Second-order bounds on the dipole moment μ_z of nitrite

Nitrite, NO₂⁻, lies in the yz plane, with z pointing from N along the bisector of its two equal bonds. It has N–O = 1.26 Å and ∠ONO = 116°. Ĥ is the Coulomb Hamiltonian of 16 electrons (8 more are frozen) in 11 orbitals: 2b₂² 4a₁² 5a₁² 3b₂² 1b₁² 4b₂² 1a₂² 6a₁² of Hartree–Fock (RHF) in aug-cc-pVDZ, and the 3 virtual combinations closest to the STO-3G space. Its rounded integrals define a finite-basis problem, not the continuum one. Energies are in Eh, with totals counted from E(RHF) = −204.120 Eh. The Fock levels are 2b₂ −1.082 (76% on O), 4a₁ −0.623 (67% on O), 5a₁ −0.435 (56% on O), 3b₂ −0.430 (78% on O), 1b₁ −0.388 (58% on O), 4b₂ −0.213 (100% on O), 1a₂ −0.189 (100% on O), 6a₁ −0.161 (66% on O), 2b₁ 0.433 (58% on N), 7a₁ 0.905 (52% on O) and 5b₂ 0.955 (54% on N). Percentages are uncertified weights of orbitals on sets of like atoms and, below, of vectors in excitations i → a of the RHF determinant (only the largest are listed).

ψ is the lowest of 2351 ¹A₁ states (in C₂v), and A is the dipole moment μ_z, Σqz over all charges q, about the centre of nuclear charge (in D). Operators are projected on these states. Enclose ⟨A⟩ in ψ with a width quadratic in the error of the trial states φ: configuration interaction truncated by excitation rank. A sharp floor under the second level may be used. Bounds are rounded outwards. Widths are taken from the printed bounds; other table entries, intermediate steps and diagnostics use unrounded values.

As exceptions, shares of the width and ratios quoted in the text come from the printed numbers. The bound s on the sine of φ's angle to ψ is rounded up.

The one-electron matrix of A has the rounded eigenvalues −2.69, −2.26, −0.97, −0.83 (×3), 0.56, 0.57, 2.15, 2.5, 3.97, and the frozen electrons add 0.90. Filling the unrounded ones from either end with 8 pairs gives A₋ = −13.7 ≤ A ≤ A₊ = 15.5. The second ¹A₁ level (85% 6a₁² → 2b₁²), rounded down, is β = 0.265. A verified Cholesky factorization of Ĥ − β plus a rank-one term proves that only ψ lies below it (this step needs the whole matrix, and is not timed below). Let E and a be the means in φ, r = (Ĥ − E)φ, σ = ‖r‖ and f = (A − a)φ. By Temple and Eckart, the sine of φ's angle to ψ is at most s = σ/√(σ² + (β − E)²).

For x ⊥ φ, subtracting [Ĥ, |x⟩⟨φ| − |φ⟩⟨x|] from A leaves ⟨A⟩ unchanged since ψ is an eigenstate (the hypervirial theorem). In φ, the mean becomes a′ = a − 2⟨r, x⟩ and the spread ρ = ‖f − Kx‖, where K is Ĥ − E projected off φ. Splitting ψ along and across φ then puts ⟨A⟩ between a′ ∓ 2sρ + s²(A∓ − a′ ∓ 2σ‖x‖), and solving Kx ≈ f removes the term linear in s.

CISDTQ has E = −0.1255 and σ = 0.02976, so s = 0.02976/√(0.02976² + 0.3905²) ≈ 0.0760. It has a = −0.378, ‖f‖ = 2.815 and ⟨r, f⟩ = 0.00117. On f, K has mean 1.0644 and root mean square 1.1139, so the best multiple is x = (1.0644/1.1139²) f = 0.858 f, with ρ = 2.815×√(1 − (1.0644/1.1139)²) ≈ 0.830. With x minimizing ρ among m vectors f, Kf, …:
m | ms | ρ | ‖x‖ | a′ | 2sρ | lower | upper
0 | – | 2.81 | 0 | −0.378 | 0.428 | −0.9 | 0.2
1 | 19 | 0.830 | 2.41 | −0.380 | 0.126 | −0.59 | −0.16
2 | 44 | 0.589 | 2.67 | −0.378 | 0.0896 | −0.55 | −0.19
4 | 79 | 0.323 | 2.98 | −0.379 | 0.0491 | −0.51 | −0.23
8 | 120 | 0.0435 | 3.28 | −0.379 | 0.00661 | −0.47 | −0.27
16 | 180 | 0.00156 | 3.29 | −0.379 | 0.000238 | −0.46 | −0.28
32 | 300 | 8.66×10⁻⁷ | 3.29 | −0.379 | 1.32×10⁻⁷ | −0.46 | −0.28

At m = 8 the bounds are −0.379 − 0.00661 − 0.00577×(13.32 + 0.20) and −0.379 + 0.00661 + 0.00577×(15.88 + 0.20). The two terms in ρ are then 6.6% of the width, against 78% at m = 0. The last x is 61% 1b₁ → 2b₁, 15% 3b₂ → 5b₂ and 6.5% 1a₂² → 2b₁², and its largest contributions to a′ − a are −0.00029 (5a₁ 3b₂² 1b₁² → 2b₁² 7a₁ 5b₂²), −0.00012 (4a₁ 5a₁ 3b₂ 1b₁² → 2b₁² 7a₁² 5b₂) and 0.00010 (5a₁ 3b₂² 1a₂² → 2b₁² 7a₁ 5b₂²).

Diagonalization gives −0.379, from which these errors are counted. Each row uses the first m within 15% of its best width (before clipping to A's range), and the last column divides its width by 0.293, the distance from RHF's −0.672 to the uncertified true −0.379 (A₋ or A₊ marks a bound no better than that):
φ | dimension | σ | s | error of a | of the last a′ | width at m = 0 | m used | lower | upper | relative width
RHF | 1 | 0.475 | 0.874 | −0.29 | 0.14 | 29 | 1 | A₋ | A₊ | 100
CISD | 94 | 0.170 | 0.409 | 0.012 | −0.0057 | 9.7 | 4 | −3.2 | 2.8 | 20
CISDT | 445 | 0.115 | 0.285 | −0.020 | −0.00098 | 5.7 | 4 | −1.7 | 1.2 | 9.9
CISDTQ | 1269 | 0.0298 | 0.0760 | 0.00024 | −0.00014 | 1.1 | 8 | −0.47 | −0.27 | 0.68
CISDTQ5 | 2031 | 0.00935 | 0.0240 | −0.00015 | −4.1×10⁻⁶ | 0.30 | 16 | −0.387 | −0.369 | 0.061

From CISD to CISDTQ5, s falls 17-fold, the plain width 32-fold and the corrected one 330-fold. The RHF value, −0.6719, is first excluded by CISDTQ, and CISDTQ5 proves that correlation in this space raises ⟨A⟩ by 0.284 to 0.303 D. ⟨A⟩ is negative, as CISDTQ is the first to prove. Of the uncertified shift, 0.293, changes of occupation (chiefly 1b₁ −0.038, 1a₂ −0.053, 2b₁ +0.097, 7a₁ +0.037 and 5b₂ +0.035) supply 0.176. The other 0.117 is off-diagonal, A_pq times the density matrix, with its largest terms from 1b₁–2b₁ (2×1.52×0.101 ≈ 0.31) and 3b₂–5b₂ (2×1.50×(−0.0195) ≈ −0.058).

Changing N–O from 1.26 Å, with new orbitals, CISDTQ5 gives:
N–O | RHF | range | s | m | ρ | a′ | lower | upper
1.10 Å | −0.35 | [−12.6, 15.1] | 0.0087 | 16 | 0.00062 | −0.1590 | −0.1600 | −0.1578
1.50 Å | −1.05 | [−15.4, 16] | 0.088 | 8 | 0.090 | −0.62 | −0.75 | −0.47
1.70 Å | −1.15 | [−17.1, 16.6] | 0.19 | 8 | 0.13 | −0.7 | −1.4 | 0.0
2.00 Å | −0.39 | [−20.3, 17.7] | 0.29 | 4 | 0.36 | −0.5 | −2.4 | 1.3

So ⟨A⟩ falls at each step up to 1.50 Å.